Which operators carry a lower bound: 5 electrons in 4 orbitals of the aminomethyl radical with the three bonds at C in one plane

The aminomethyl radical (CH₄N, SMILES [CH2]N), with the three bonds at C in one plane. Bond lengths in Å: C–N 1.39; C–H3 1.07. We keep 5 electrons in 4 localized ROHF/6-31G* orbitals of the doublet, and freeze the other 12. Filled in the mean field: 1 = σ(C–H3), 2 = π(C–N). Half filled: 3 = π*(C–N). Empty: 4 = σ*(C–H3).

Let a_p and b_p remove an up and a down electron from orbital p, and E_pq = a_p†a_q + b_p†b_q. Then H = Σ h_pq E_pq + ½ Σ (pq|rs) (E_pq E_rs − δ_qr E_ps) is defined by these rounded integrals, with h_pq = h_qp and (pq|rs) = (qp|rs) = (rs|pq). Any others are set to zero. That can drop small repulsion integrals, apart from their mean field, which we add to h. With that and the rounding, this H is only a model of the active space. Energies are in millihartree.
h11 = −2404, h22 = −1990, h33 = −1842, h44 = −1476, h12 = −37, h13 = 2, h14 = −188, h23 = −88, h24 = −9
(11|11) = 705, (11|22) = 291, (11|33) = 457, (11|44) = 648, (22|22) = 602, (22|33) = 375, (22|44) = 294, (33|33) = 505, (33|44) = 449, (44|44) = 649
(12|12) = 5, (13|13) = 41, (14|14) = 155, (23|23) = 67, (24|24) = 4, (34|34) = 25
(11|12) = 5, (11|14) = 8, (11|23) = 67, (11|24) = 9, (11|34) = −2, (22|12) = 2, (22|13) = 2, (22|14) = 50, (22|23) = −89, (22|24) = −4, (22|34) = 4, (33|12) = 4, (33|13) = −2, (33|14) = 98, (33|23) = 55, (44|12) = 4, (44|14) = −8, (44|23) = 64, (44|24) = 7
(12|13) = 12, (12|14) = 4, (12|23) = 3, (12|24) = 4, (12|34) = 8, (13|23) = 5, (13|24) = 8, (13|34) = 28, (14|23) = 21, (23|24) = 3, (23|34) = 3, (24|34) = 7

E₀ is the lowest energy of this finite-basis H for 5 electrons with total spin 1/2. ⟨H⟩ is linear in the moments γ_pq = ⟨E_pq⟩ and Γ(pq|rs) = ⟨E_pq E_rs⟩ − δ_qr γ_ps, the spin-free one- and two-electron reduced density matrices (RDMs). As H is real, we can take the state to be real, with γ_pq = γ_qp and Γ(pq|rs) = Γ(rs|pq) = Γ(qp|sr). Minimizing ⟨H⟩ over all values of the moments that meet a chosen set of necessary conditions is a semidefinite program, and gives a lower bound (the variational 2-RDM method, or bootstrap).

Our operators are the excitations E_pq, the triplet excitations M_pq = √6 b_p†a_q, the singlet pairs S_pq = b_q a_p + b_p a_q, the triplet pairs T_pq = √6 a_q a_p, the hole pairs S† and T†, and c_p = √2 a_p and c†. The square roots only clear fractions. Averaging a state over all directions of its spin leaves γ and Γ unchanged, so we always do so, for trial states too. Then γ and Γ determine the averages of our operators' products, through ⟨a_p†a_q⟩ = γ_pq/2, ⟨a_p†b_r†b_s a_q⟩ = [2Γ(pq|rs) + Γ(ps|rq)]/6 and ⟨a_p†a_r†a_s a_q⟩ = [Γ(pq|rs) − Γ(ps|rq)]/6, and the same with a and b exchanged.

The N-representability conditions that we impose are:
- Sum rules, two for the number of electrons and one for the total spin: Σ γ_pp = 5, Σ_r Γ(pq|rr) = 4γ_pq and Σ Γ(pq|qp) = −4.
- The square O†O has ⟨O†O⟩ ≥ 0 for every real combination O of the operators in a chosen basis, so that their moment matrix ⟨A†B⟩ is positive semidefinite. It has a block for each type of operator, and the constant 1 counts as type E. Complete blocks give the P (S, T), Q (S†, T†) and G (E, M) conditions.

For a cubic operator O, the three-body terms cancel in the anticommutator {O†, O} = O†O + OO†, which we take as its square. So ⟨{O†, O}⟩ ≥ 0 is one more condition on the same moments (Erdahl). Cubic operators in the basis get blocks of their own, with entries ⟨{A†, B}⟩. The blocks Ec and Ma hold the products E_pq c_r (spin 1/2) and M_pq a_r (spin 3/2), and if complete they give the T2 condition. Sc and Ta hold S_pq c_r (spin 1/2) and T_pq a_r (spin 3/2), and give T1. Not all are independent, as S_pq c_r + S_qr c_p + S_rp c_q = 0.

This H is small enough to diagonalize, so we do that first. To make a trial state, we take the main kets of the exact lowest state, and optimize and round their amplitudes. This trial state, which we don't normalize, gives an upper bound. In its kets, pq creates the singlet pair a_p†b_q† + a_q†b_p†, pp creates a_p†b_p†, and a lone p creates a_p†.
ψ = 500|11 22 3⟩ − 43|22 44 3⟩ + 19|22 34 1⟩ + 8|14 22 3⟩ − 4|12 33 4⟩ + 4|14 33 2⟩ + 2|11 44 2⟩ − |11 44 3⟩
Its energy is U ≈ −6628.317, and its correlation energy, counted from its first ket, is 15.3. The orbitals hold 1.98, 2.00, 1.00 and 0.02 electrons. By the gap we mean U minus the lower bound, and by a gain or loss a rise or fall of the lower bound. We also use E₀ to judge our progress and decide when to stop.

With every linear and quadratic operator in the basis the gap is 1.193, and we keep those throughout. We start with all 116 cubic operators as well. The bound is then −6628.345, and the gap is 0.028. The question is which of our operators the bound needs, if we let the gap grow to a limit of about 0.90. Choices are made before rounding, and ties or very near ties are broken arbitrarily. Gains, losses and computed bounds follow from the rounded gaps, so a very small gain or loss shows as zero. Moments, matrix entries, weights and other diagnostics are each rounded from unrounded values, so they can disagree in the last digits, or show as zero when small. Numbers are computed in floating point unless they are called proved. Proved bounds are rounded outwards, and the windows between them come from the printed numbers, as do percentages. By the minimizer we mean the optimal moments, taken near their analytic centre if they aren't unique.

block | operators | gap without it | gap with no other cubic block
Ec | 64 | 0.049 | 0.028
Ma | 24 | 0.028 | 0.164
Sc | 24 | 0.028 | 0.050
Ta | 4 | 0.028 | 1.171

To make the search smaller, we first try removing each whole block, largest first, and do so unless the total loss would be too great. That removes blocks Ec, Ma and Ta, which leaves a gap of 0.050. We then try removing each operator in turn, and drop S14c2, S14c3, S22c3, S22c4, S23c1, S24c3 and S33c2, which add little. That leaves a gap of 0.051. From here we remove one operator at a time. Removing an operator is like adding an infinite ε to its diagonal entry in the moment matrix. As ε grows, the bound falls at the rate Z, the operator's diagonal entry in the certificate's Gram matrix. But Z shrinks as other operators take over, at first over the range r = −Z/(dZ/dε). So Zr is a rough guide to the loss. It is usually too low, and far too low if the others can't take over fully. One extra solve gives Z and r for every operator, from the interior-point solver's Hessian on the central path at a barrier weight of gap/200. The first time, we try every removal by solving again. After that we try the four with the least Zr, five at random, and those that lost least when last tried. We take the one that loses least, and the tables show it with a random sample of the others that we tried.

Next we remove S11c4, which leaves a gap of 0.052.

With 16 operators left, the gap is 0.052. We try 8 removals.
operator | Z | r | Zr | loss
S11c2 | 0.023 | 0.065 | 0.001 | 0.006
S12c4 | 3.3 | 0.00075 | 0.002 | 0.005
S13c4 | 106 | 0.00062 | 0.066 | 0.839
S23c4 | 0.40 | 0.0045 | 0.002 | 0.002
S24c1 | 19 | 0.00016 | 0.003 | 0.004
S33c4 | 5.9 | 0.00037 | 0.002 | 0.009
S34c2 | 0.48 | 0.0044 | 0.002 | 0.003
S44c2 | 2.6 | 0.00043 | 0.001 | 0.005
We remove S23c4, which takes three electrons from π(C–N), π*(C–N) and σ*(C–H3).
The new minimizer has this moment matrix. For A = S33c1, B = S23c4, C = S34c2 and D = S13c2,
⟨{A†, A}⟩ = 8 − 4γ11 − 8γ33 + 4Γ(11|33) + 4Γ(33|33) = 0.00116
⟨{A†, B}⟩ = 2Γ(14|32) = 0.00392, ⟨{B†, B}⟩ = 4 − 2γ22 − 2γ33 − 2γ44 + 2Γ(22|33) + Γ(22|44) + 2Γ(23|32) + Γ(33|44) = 0.0168
⟨{A†, C}⟩ = 2Γ(12|34) = −0.00372, ⟨{B†, C}⟩ = −2 + γ22 + γ33 + γ44 − Γ(22|33) − Γ(23|32) + Γ(24|42) − Γ(33|44) − Γ(34|43) = −0.0110, ⟨{C†, C}⟩ = 4 − 2γ22 − 2γ33 − 2γ44 + Γ(22|33) + Γ(22|44) + 2Γ(33|44) + 2Γ(34|43) = 0.0217
⟨{A†, D}⟩ = 2γ23 + 2Γ(12|31) − 2Γ(23|33) = −0.0010, ⟨{B†, D}⟩ = γ14 + Γ(12|24) − Γ(13|34) − Γ(14|33) = 0.062, ⟨{C†, D}⟩ = −2γ14 + 2Γ(13|34) + Γ(14|22) + 2Γ(14|33) = −0.124, ⟨{D†, D}⟩ = 4 − 2γ11 − 2γ22 − 2γ33 + Γ(11|22) + 2Γ(11|33) + 2Γ(13|31) + Γ(22|33) = 1.99
So O = A − 0.2B + 0.2C + 0.02D has ⟨{O†, O}⟩ = −0.00021, against 0.000087 in ψ.

Next we remove S34c2, which leaves a gap of 0.056.

With 14 operators left, the gap is 0.056. We try 8 removals, and show 5.
operator | Z | r | Zr | loss
S11c2 | 0.020 | 0.085 | 0.002 | 0.005
S12c3 | 0.029 | 0.91 | 0.026 | 0.068
S12c4 | 2.7 | 0.00077 | 0.002 | 0.003
S13c4 | 101 | 0.00061 | 0.062 | 0.835
S44c2 | 2.0 | 0.00063 | 0.001 | 0.004
We remove S12c4, which takes three electrons from σ(C–H3), π(C–N) and σ*(C–H3). That makes S11c3 matter more: its loss rises from 0.377 to 0.537.

With 13 operators left, the gap is 0.059. We try 6 removals.
operator | Z | r | Zr | loss
S11c2 | 0.018 | 0.16 | 0.003 | 0.006
S11c3 | 0.17 | 3.0 | 0.51 | 0.537
S24c1 | 0.90 | 0.00072 | 0.001 | 0.007
S33c1 | 0.40 | 0.0014 | 0.001 | 0.009
S44c1 | 95 | 0.0047 | 0.45 | 0.101
S44c2 | 1.8 | 0.0011 | 0.002 | 0.003
We remove S44c2, which takes three electrons from π(C–N) and σ*(C–H3).
The new minimizer has γ12 = 0.00026 (0.00000 in ψ; coefficient −74 in ⟨H⟩, counting every term with this moment) and Γ(14|24) = 0.0026 (0.0000 in ψ; coefficient 0 in ⟨H⟩). For A = S44c1, B = S44c2, C = S11c2 and D = S22c1,
⟨{A†, A}⟩ = 8 − 4γ11 − 8γ44 + 4Γ(11|44) + 4Γ(44|44) = 0.000175
⟨{A†, B}⟩ = −4γ12 + 4Γ(12|44) = 0.000577, ⟨{B†, B}⟩ = 8 − 4γ22 − 8γ44 + 4Γ(22|44) + 4Γ(44|44) = 0.05864
⟨{A†, C}⟩ = −4Γ(14|24) = −0.01027, ⟨{B†, C}⟩ = 4Γ(14|14) = −0.67777, ⟨{C†, C}⟩ = 8 − 8γ11 − 4γ22 + 4Γ(11|11) + 4Γ(11|22) = 7.924
⟨{A†, D}⟩ = 4Γ(24|24) = −0.0195, ⟨{B†, D}⟩ = −4Γ(14|24) = −0.010, ⟨{C†, D}⟩ = 4γ12 − 4Γ(11|12) − 4Γ(12|22) = 0.00, ⟨{D†, D}⟩ = 8 − 4γ11 − 8γ22 + 4Γ(11|22) + 4Γ(22|22) = 7.93
So O = A + 0.47B + 0.042C + 0.003D has ⟨{O†, O}⟩ = −0.000046, against 0.00017 in ψ.

With 12 operators left, the gap is 0.062. We try 10 removals, and show 5.
operator | Z | r | Zr | loss
S13c4 | 70 | 0.0082 | 0.57 | 0.980
S22c1 | 0.0010 | 6.6 | 0.007 | 0.013
S24c1 | 0.80 | 0.00075 | 0.001 | 0.007
S33c4 | 9.0 | 0.0017 | 0.015 | 0.021
S34c1 | 62 | 0.0071 | 0.44 | 0.663
We remove S24c1, which takes three electrons from σ(C–H3), π(C–N) and σ*(C–H3).
The new minimizer has γ23 = 0.0004 (−0.0004 in ψ; coefficient −176 in ⟨H⟩) and Γ(23|44) = −0.0010 (−0.0004 in ψ; coefficient 128 in ⟨H⟩). For A = S34c1, B = S24c1, C = S11c3 and D = S44c3,
⟨{A†, A}⟩ = 4 − 2γ11 − 2γ33 − 2γ44 + Γ(11|33) + Γ(11|44) + 2Γ(33|44) + 2Γ(34|43) = 0.0072
⟨{A†, B}⟩ = −2γ23 + Γ(11|23) + 2Γ(23|44) + 2Γ(24|43) = −0.00207, ⟨{B†, B}⟩ = 4 − 2γ11 − 2γ22 − 2γ44 + Γ(11|22) + Γ(11|44) + 2Γ(22|44) + 2Γ(24|42) = 0.0019
⟨{A†, C}⟩ = 2γ14 − 2Γ(11|14) − 2Γ(13|34) − 2Γ(14|33) = 0.125, ⟨{B†, C}⟩ = −2Γ(12|34) − 2Γ(14|32) = 0.000, ⟨{C†, C}⟩ = 8 − 8γ11 − 4γ33 + 4Γ(11|11) + 4Γ(11|33) = 3.99
⟨{A†, D}⟩ = 2γ14 + 2Γ(13|34) − 2Γ(14|44) = −0.125, ⟨{B†, D}⟩ = 2Γ(13|24) = 0.001, ⟨{C†, D}⟩ = 4Γ(14|14) = −0.68, ⟨{D†, D}⟩ = 8 − 4γ33 − 8γ44 + 4Γ(33|44) + 4Γ(44|44) = 3.99
So O = A + 0.7B − 0.03C + 0.03D has ⟨{O†, O}⟩ = −0.0013, against 0.0010 in ψ.

With 11 operators left, the gap is 0.069. We try 7 removals, and show 6.
operator | Z | r | Zr | loss
S11c2 | 0.0021 | 5.0 | 0.011 | 0.020
S11c3 | 0.17 | 2.8 | 0.48 | 0.552
S13c2 | 0.015 | 1.5 | 0.023 | 0.045
S13c4 | 67 | 0.040 | 2.7 | 0.974
S33c1 | 0.41 | 0.0014 | 0.001 | 0.010
S33c4 | 9.3 | 0.0022 | 0.020 | 0.022
We remove S33c1, which takes three electrons from σ(C–H3) and π*(C–N).
The new minimizer has Γ(34|34) = −0.0005 (0.0000 in ψ; coefficient 25 in ⟨H⟩). For A = S44c1 and B = S33c1,
⟨{A†, A}⟩ = 8 − 4γ11 − 8γ44 + 4Γ(11|44) + 4Γ(44|44) = 0.0003
⟨{A†, B}⟩ = 4Γ(34|34) = −0.0021, ⟨{B†, B}⟩ = 8 − 4γ11 − 8γ33 + 4Γ(11|33) + 4Γ(33|33) = 0.0013
So O = A + 0.8B has ⟨{O†, O}⟩ = −0.0022, against 0.0011 in ψ.

With 10 operators left, the gap is 0.079. We try 7 removals, and show 6.
operator | Z | r | Zr | loss
S11c2 | 0.0021 | 5.1 | 0.011 | 0.020
S11c3 | 0.16 | 2.7 | 0.43 | 0.566
S13c2 | 0.015 | 1.4 | 0.021 | 0.044
S22c1 | 0.00091 | 6.2 | 0.006 | 0.010
S33c4 | 8.6 | 0.0021 | 0.018 | 0.021
S34c1 | 57 | 0.025 | 1.4 | 0.681
We remove S22c1, which takes three electrons from σ(C–H3) and π(C–N).
The new minimizer has this moment matrix. For A = S44c1, B = S12c3, C = S13c2 and D = S22c1,
⟨{A†, A}⟩ = 8 − 4γ11 − 8γ44 + 4Γ(11|44) + 4Γ(44|44) = 0.000230
⟨{A†, B}⟩ = −2Γ(24|34) = 0.0079, ⟨{B†, B}⟩ = 4 − 2γ11 − 2γ22 − 2γ33 + 2Γ(11|22) + Γ(11|33) + 2Γ(12|21) + Γ(22|33) = 1.98
⟨{A†, C}⟩ = −2Γ(24|34) = 0.0079, ⟨{B†, C}⟩ = −2 + γ11 + γ22 + γ33 − Γ(11|22) − Γ(11|33) − Γ(12|21) − Γ(13|31) + Γ(23|32) = −0.99, ⟨{C†, C}⟩ = 4 − 2γ11 − 2γ22 − 2γ33 + Γ(11|22) + 2Γ(11|33) + 2Γ(13|31) + Γ(22|33) = 1.99
⟨{A†, D}⟩ = 4Γ(24|24) = −0.0355, ⟨{B†, D}⟩ = 2γ23 + 2Γ(12|31) − 2Γ(22|23) = 0.00, ⟨{C†, D}⟩ = 2γ23 − 2Γ(11|23) − 2Γ(12|31) − 2Γ(22|23) = 0.00, ⟨{D†, D}⟩ = 8 − 4γ11 − 8γ22 + 4Γ(11|22) + 4Γ(22|22) = 7.93
So O = A − 0.01B − 0.01C + 0.004D has ⟨{O†, O}⟩ = −0.000044, against 0.000040 in ψ.

With 9 operators left, the gap is 0.089. We try 7 removals.
operator | Z | r | Zr | loss
S11c2 | 0.0021 | 5.0 | 0.011 | 0.021
S11c3 | 0.16 | 2.6 | 0.42 | 0.564
S12c3 | 0.031 | 1.3 | 0.040 | 0.071
S13c2 | 0.017 | 1.4 | 0.024 | 0.048
S13c4 | 67 | 0.030 | 2.0 | 1.006
S33c4 | 8.5 | 0.0020 | 0.017 | 0.021
S44c3 | 0.16 | 2.6 | 0.42 | 0.563
We remove S11c2, which takes three electrons from σ(C–H3) and π(C–N).
The new minimizer has Γ(34|43) = −0.00652 (−0.00631 in ψ; coefficient 25 in ⟨H⟩). For A = S34c1, B = S11c3, C = S44c3 and D = S11c2,
⟨{A†, A}⟩ = 4 − 2γ11 − 2γ33 − 2γ44 + Γ(11|33) + Γ(11|44) + 2Γ(33|44) + 2Γ(34|43) = 0.006961
⟨{A†, B}⟩ = 2γ14 − 2Γ(11|14) − 2Γ(13|34) − 2Γ(14|33) = 0.12481, ⟨{B†, B}⟩ = 8 − 8γ11 − 4γ33 + 4Γ(11|11) + 4Γ(11|33) = 3.991
⟨{A†, C}⟩ = 2γ14 + 2Γ(13|34) − 2Γ(14|44) = −0.12477, ⟨{B†, C}⟩ = 4Γ(14|14) = −0.678, ⟨{C†, C}⟩ = 8 − 4γ33 − 8γ44 + 4Γ(33|44) + 4Γ(44|44) = 3.992
⟨{A†, D}⟩ = −2Γ(13|24) − 2Γ(14|23) = 0.0521, ⟨{B†, D}⟩ = −4γ23 + 4Γ(11|23) = 0.005, ⟨{C†, D}⟩ = 0, ⟨{D†, D}⟩ = 8 − 8γ11 − 4γ22 + 4Γ(11|11) + 4Γ(11|22) = 7.92
So O = A − 0.027B + 0.027C − 0.007D has ⟨{O†, O}⟩ = −0.000048, against 0.00011 in ψ.

With 8 operators left, the gap is 0.110. We try 7 removals, and show 5.
operator | Z | r | Zr | loss
S11c3 | 0.16 | 2.5 | 0.40 | 0.557
S12c3 | 0.034 | 1.2 | 0.041 | 0.071
S13c2 | 0.016 | 1.4 | 0.022 | 0.044
S33c4 | 8.7 | 0.0020 | 0.017 | 0.021
S34c1 | 56 | 0.019 | 1.1 | 0.659
We remove S33c4, which takes three electrons from π*(C–N) and σ*(C–H3).
The new minimizer has Γ(24|34) = −0.007 (−0.004 in ψ; coefficient 14 in ⟨H⟩) and Γ(33|33) = 0.00052 (0.00076 in ψ). For A = S33c4, B = S44c1, C = S12c3 and D = S13c2,
⟨{A†, A}⟩ = 8 − 8γ33 − 4γ44 + 4Γ(33|33) + 4Γ(33|44) = 0.0016
⟨{A†, B}⟩ = −4Γ(13|43) = 0.00000, ⟨{B†, B}⟩ = 8 − 4γ11 − 8γ44 + 4Γ(11|44) + 4Γ(44|44) = 0.0005
⟨{A†, C}⟩ = −2Γ(13|24) − 2Γ(14|23) = 0.053, ⟨{B†, C}⟩ = −2Γ(24|34) = 0.015, ⟨{C†, C}⟩ = 4 − 2γ11 − 2γ22 − 2γ33 + 2Γ(11|22) + Γ(11|33) + 2Γ(12|21) + Γ(22|33) = 1.98
⟨{A†, D}⟩ = 2Γ(13|24) = −0.006, ⟨{B†, D}⟩ = −2Γ(24|34) = 0.015, ⟨{C†, D}⟩ = −2 + γ11 + γ22 + γ33 − Γ(11|22) − Γ(11|33) − Γ(12|21) − Γ(13|31) + Γ(23|32) = −0.99, ⟨{D†, D}⟩ = 4 − 2γ11 − 2γ22 − 2γ33 + Γ(11|22) + 2Γ(11|33) + 2Γ(13|31) + Γ(22|33) = 1.99
So O = A + 0.9B − 0.05C − 0.03D has ⟨{O†, O}⟩ = −0.0013, against 0.00021 in ψ.

With 7 operators left, the gap is 0.131. We try 6 removals.
operator | Z | r | Zr | loss
S11c3 | 0.17 | 2.8 | 0.48 | 0.607
S12c3 | 0.018 | 1.4 | 0.025 | 0.051
S13c2 | 0.017 | 1.4 | 0.024 | 0.047
S13c4 | 67 | 0.038 | 2.5 | 0.993
S44c1 | 68 | 0.0018 | 0.12 | 0.057
S44c3 | 0.17 | 2.8 | 0.48 | 0.607
We remove S13c2, which takes three electrons from σ(C–H3), π(C–N) and π*(C–N).
The new minimizer has Γ(24|34) = −0.014 (−0.004 in ψ; coefficient 14 in ⟨H⟩). For A = S44c1, B = S12c3 and C = S13c2,
⟨{A†, A}⟩ = 8 − 4γ11 − 8γ44 + 4Γ(11|44) + 4Γ(44|44) = 0.0004
⟨{A†, B}⟩ = −2Γ(24|34) = 0.028, ⟨{B†, B}⟩ = 4 − 2γ11 − 2γ22 − 2γ33 + 2Γ(11|22) + Γ(11|33) + 2Γ(12|21) + Γ(22|33) = 1.98
⟨{A†, C}⟩ = −2Γ(24|34) = 0.028, ⟨{B†, C}⟩ = −2 + γ11 + γ22 + γ33 − Γ(11|22) − Γ(11|33) − Γ(12|21) − Γ(13|31) + Γ(23|32) = −0.99, ⟨{C†, C}⟩ = 4 − 2γ11 − 2γ22 − 2γ33 + Γ(11|22) + 2Γ(11|33) + 2Γ(13|31) + Γ(22|33) = 1.99
So O = A − 0.03B − 0.03C has ⟨{O†, O}⟩ = −0.0012, against 0.0010 in ψ.

With 6 operators left, the gap is 0.178. We try 5 removals.
operator | Z | r | Zr | loss
S11c3 | 0.16 | 2.1 | 0.34 | 0.561
S12c3 | 0.013 | 1.0 | 0.013 | 0.019
S34c1 | 56 | 0.011 | 0.62 | 0.634
S44c1 | 57 | 0.00058 | 0.033 | 0.014
S44c3 | 0.16 | 2.1 | 0.34 | 0.562
We remove S44c1, which takes three electrons from σ(C–H3) and σ*(C–H3).
The new minimizer has this moment matrix. For A = S44c1 and B = S12c3,
⟨{A†, A}⟩ = 8 − 4γ11 − 8γ44 + 4Γ(11|44) + 4Γ(44|44) = −0.00002
⟨{A†, B}⟩ = −2Γ(24|34) = 0.027, ⟨{B†, B}⟩ = 4 − 2γ11 − 2γ22 − 2γ33 + 2Γ(11|22) + Γ(11|33) + 2Γ(12|21) + Γ(22|33) = 1.98
So O = A − 0.01B has ⟨{O†, O}⟩ = −0.00036, against 0.00020 in ψ.

With 5 operators left, the gap is 0.192. We try 5 removals.
operator | Z | r | Zr | loss
S11c3 | 0.13 | 1.9 | 0.25 | 0.547
S12c3 | 0.0026 | 1.4 | 0.004 | 0.006
S13c4 | 55 | 0.017 | 0.94 | 0.933
S34c1 | 45 | 0.010 | 0.45 | 0.620
S44c3 | 0.13 | 1.9 | 0.25 | 0.548
We remove S12c3, which takes three electrons from σ(C–H3), π(C–N) and π*(C–N).

We stop at four operators, the fewest that we set out to keep. The cheapest further removal, of S11c3, would leave a gap of 0.742. We end with these 4 cubic operators, for which the bound is −6628.515 and the gap is 0.198:
Block Sc: S11c3, S13c4, S34c1, S44c3

Losses don't add. Two operators that can stand in for each other lose more together than the sum, and two that need each other lose less. We try all 6 pairs that share an orbital or a block. These are the three that lose most relative to the sum and the two that lose least:
A | B | without A | without B | without both
S11c3 | S13c4 | 0.544 | 0.927 | 0.983
S11c3 | S44c3 | 0.544 | 0.544 | 0.940
S13c4 | S34c1 | 0.927 | 0.615 | 0.995
S13c4 | S44c3 | 0.927 | 0.544 | 0.983
S34c1 | S44c3 | 0.615 | 0.544 | 0.759

For comparison, a greedy search upwards from no cubic operators picks these, with the gap after each: E31c1, E31c4, E34c1 and E34c4 → 0.142.

The dual solution is a certificate: it writes ⟨H⟩ as the bound plus nonnegative terms, such as weighted squares. A term's slack is its value in ψ, so the slacks add up to the gap and show where the bound, or ψ, falls short. In a tight certificate, an operator's square can therefore have a large weight only if the operator nearly annihilates ψ. A certificate's split into squares isn't unique, so squares that we quote in different places can come from different splits.

The sum-of-squares certificate for the conditions that we chose, rounded to rational numbers and verified in exact arithmetic, proves E₀ ≥ −6628.515. These are some of its main squares:
weight | operator | slack
503 | E14 − 0.19 E44 − 0.19 E11 + 0.59 + … | 0.017
435 | E44 + E11 + 0.44 E22 − 2.89 + … | 0.057
95 | M14 + 0.11 M24 + 0.09 M23 − 0.09 M41 + … | 0.016
34 | S11† + 0.35 S14† + 0.23 S33† + 0.08 S44† + … | 0.002
22 | S44 + 0.24 S33 + 0.09 S11 + 0.03 S23 + … | 0.010
55 | S13c4 − 0.9 S34c1 + 0.05 S11c3 − 0.05 S44c3 | 0.020
To see why S11† and S44† go together, note that S11†|22 44 3⟩ = S44†|11 22 3⟩. These kets have amplitudes −43 and 500 in ψ, so they cancel in S11† + 0.086 S44†. Its square averages to 0 in ψ, against 0.029 for S11† alone.
Note that S44|22 44 3⟩ = S11|11 22 3⟩. These kets have amplitudes −43 and 500 in ψ, so they cancel in S44 + 0.086 S11. Its square averages to 0.00008 in ψ, against 0.029 for S44 alone.
Note that S13c4|22 34 1⟩ = −0.5 S11c3|11 22 3⟩ and S13c4|14 22 3⟩ = −0.5 S11c3|11 22 3⟩. In ψ, |22 34 1⟩, |14 22 3⟩ and |11 22 3⟩ have amplitudes 19, 8 and 500, so they cancel in S13c4 + 0.027 S11c3. Its square averages to 0.0028 in ψ, against 0.0062 for S13c4 alone.

With the trial state, we have proved −6628.515 ≤ E₀ ≤ −6628.316, a window of 0.199, or 1.3% of ψ's correlation energy. Our earlier diagonalization gave E₀ ≈ −6628.344, so the lower bound is off by 0.171 and the upper by 0.028.